A donor in a prolate valley and a magnetic field

The masses along x, y and z are 1, 1 and 2. In effective atomic units H = ½(p_x + A_x)² + ½(p_y + A_y)² + 0.25p_z² − 1/r, with A = 1.5(−y, x, 0) for a field B = 3. Enclose E, the lowest level with L_z = m = −1 and odd parity under z → −z, in the 3D continuum.

Bounds are rounded outwards (lower ones down, upper ones up). Gaps and percentages come from the printed numbers.

Without the attraction the spectrum starts at E₀ = 1.5, the lowest Landau level.

Lowering every inverse mass to 0.5 and dropping the harmonic term leaves a Coulomb level with n = 3, so E ≥ −1/(2·0.5·3²) − 1.5 ≥ −1.6112. The kinetic energy contains 0.25(p_x² + p_y² + p_z²) and 0.25(p_x² + p_y²). Each can take part of the charge, as a Coulomb problem in 3 and 2 dimensions with n ≥ 3 and 3/2. Shares in the ratio 4.5 : 1.125 give E ≥ −1/11.25 − 1.5 ≥ −1.5889. From above, the trial function r² e^(−λr) with nℓ = 3d has ⟨H⟩ = (11/28)λ² − (1/3)λ − 1.5 + 9/λ², and λ = 2.3 gives E ≤ 1.5129.

To prove E ≥ ε, show that H − ε has no negative eigenvalue. For a share t of the kinetic energy, write H − ε = [t(p² + λ²)/2 − 1/r] + W. The bracket is diagonal in the Sturmians, which are Coulomb functions with the common exponent λ and ⟨1/r⟩ = 1. Its entries are tλn − 1, with n = radial nodes + ℓ + 1, so only the first few are negative. W is a sum of squares ‖Xψ‖². Projecting each Xψ on a few Sturmians can only lower it, and leaves a finite matrix (Bazley–Fox).

Take t = 0.5, λ = 0.32 and ε = −0.0257, so that W = 0.25|p_x − ip_y − 1.5i(x − iy)|² + 0.5625(x² + y²) + 0.0001 in this sector, where |X|² means X†X. Drop the last term, which is positive. Let c₁ to c₈ be ψ's coefficients on (nℓ) = 3d, 4d, 5d, 5g, 6d, 6g, 7d, 7g. The bracket is nonnegative on all others, and on these it gives
  −0.52c₁² − 0.36c₂² − 0.2c₃² − 0.2c₄² − 0.04c₅² − 0.04c₆² + 0.12c₇² + 0.12c₈².
Projected on n ≤ 5, the term in |p_x − ip_y − 1.5i(x − iy)|² adds
  398.06(c₁ − 1.2531c₂ + 0.68134c₃ − 0.69162c₄ − 0.14306c₅ + 0.22040c₆ + 0.0015736c₇ − 0.0019451c₈)²
  + 592.33(c₂ − 1.6337c₃ + 0.36568c₄ + 1.0074c₅ − 0.77057c₆ − 0.22289c₇ + 0.27550c₈)².
The term in x² + y² adds
  411.99(c₁ − (√6/2)c₂ + (√21/7)c₃ − (5√14/28)c₄ − (√14/28)c₅ + (√35/28)c₆)²
  + 617.98(c₂ − (3√14/7)c₃ + (5√21/63)c₄ + (3√21/14)c₅ − 0.74757c₆ − (√21/21)c₇ + 0.26972c₈)²
  + 267.79(c₃ − (31√6/52)c₅ + (3√6/13)c₇)²
  + 309.94(c₄ − (7√10/26)c₆ + (2√55/65)c₈)²
  + 62.392(c₅ − (2/3)c₇)²
  + 199.72(c₆ − (√22/11)c₈)².
The sum has the diagonal 810, 2453, 3799, 845, 1846, 1159, 172, 142. Eliminating c₈ down to c₁ gives the pivots 142, 135, 59.2, 118, 6.29, 55.6, 24.4, 4.47. With no negative pivots, E ≥ −0.0257.

Now every square is projected on n ≤ N + 1 and ℓ ≤ max ℓ + 1. The upper bound is Rayleigh–Ritz's on n ≤ N, with its own λ, and both are checked in interval arithmetic.
N | max ℓ | functions | λ | t | lower | upper | gap/binding | seconds, given λ
3 | 2 | 1 | 2.3 | 0.079 | 1.049 | 1.52 | 1.2 | 0.1
4 | 3 | 2 | 2.7 | 0.065 | 1.067 | 1.37 | 0.80 | 0.09
5 | 4 | 4 | 2.4 | 0.068 | 1.099 | 1.218 | 0.31 | 0.09
7 | 6 | 9 | 2.4 | 0.065 | 1.1142 | 1.154 | 0.10 | 0.1
9 | 8 | 16 | 3 | 0.05 | 1.1183 | 1.1302 | 0.031 | 0.08
12 | 11 | 30 | 3 | 0.05 | 1.11973 | 1.1235 | 0.0099 | 0.1
16 | 15 | 56 | 3 | 0.05 | 1.120098 | 1.12055 | 0.0012 | 0.1
22 | 19 | 108 | 4 | 0.034 | 1.1201314 | 1.120186 | 1.4e-4 | 0.1
30 | 23 | 198 | 5 | 0.024 | 1.12013416 | 1.1201410 | 1.8e-5 | 0.2
42 | 29 | 378 | 6 | 0.018 | 1.12013443 | 1.12013476 | 8.7e-7 | 0.5
The binding energy obeys 0.37986524 ≤ E₀ − E ≤ 0.37986557, and relative gaps use its lower end. The earlier lower bounds fall short of the best upper one by 719% (heaviest mass), 713% (split charge) and 302% (the worked projection).

At N = 30 and ε = 1.12013416, W = 0.488|p_x − ip_y − 1.5i(x − iy)|² + 0.027(x² + y²) + 0.238p_z² + 0.00786584. Without the term in |p_x − ip_y − 1.5i(x − iy)|², the bound is 1.033; without x² + y², the bound is 1.085; without p_z², the bound is 0.65.

Keeping only the lowest angular momenta, at N = 30 and the same λ, with t searched afresh:
max ℓ | its weight in ψ at N = 42 (uncertified) | lower | upper
2 | 0.7315 | 1.050 | 1.32
4 | 0.1997 | 1.108 | 1.183
6 | 0.0512 | 1.1165 | 1.143
8 | 0.0130 | 1.1190 | 1.1284
10 | 0.0034 | 1.11982 | 1.1232

The best Ritz function's moments (uncertified), with the first trial's in brackets, are ⟨1/r⟩ ≈ 0.551 (0.767), ⟨x² + y²⟩ ≈ 1.29 (1.51), ⟨z²⟩ ≈ 3.65 (1.13), ⟨p_x² + p_y²⟩ ≈ 3.11 (3.02) and ⟨p_z²⟩ ≈ 0.671 (2.27).

Varying B:
B | E₀ | binding at least | at most
0.9 | 0.45 | 0.26689 | 0.26690
2.1 | 1.05 | 0.34362 | 0.34364
3 | 1.5 | 0.37986 | 0.37987
4.2 | 2.1 | 0.41588 | 0.41589

The sector's lowest level of H + gp_z² is concave in g, and its slope is the mean ⟨p_z²⟩. So the chords between lower bounds at ±g and E ≤ 1.12013476 enclose that mean.
g | lower at g | lower at −g | mean ≥ | ≤
0.07 | 1.16100559 | 1.06446754 | 0.58 | 0.80
0.007 | 1.12475879 | 1.11536732 | 0.660 | 0.682
0.0008 | 1.12067001 | 1.11959699 | 0.6690 | 0.6723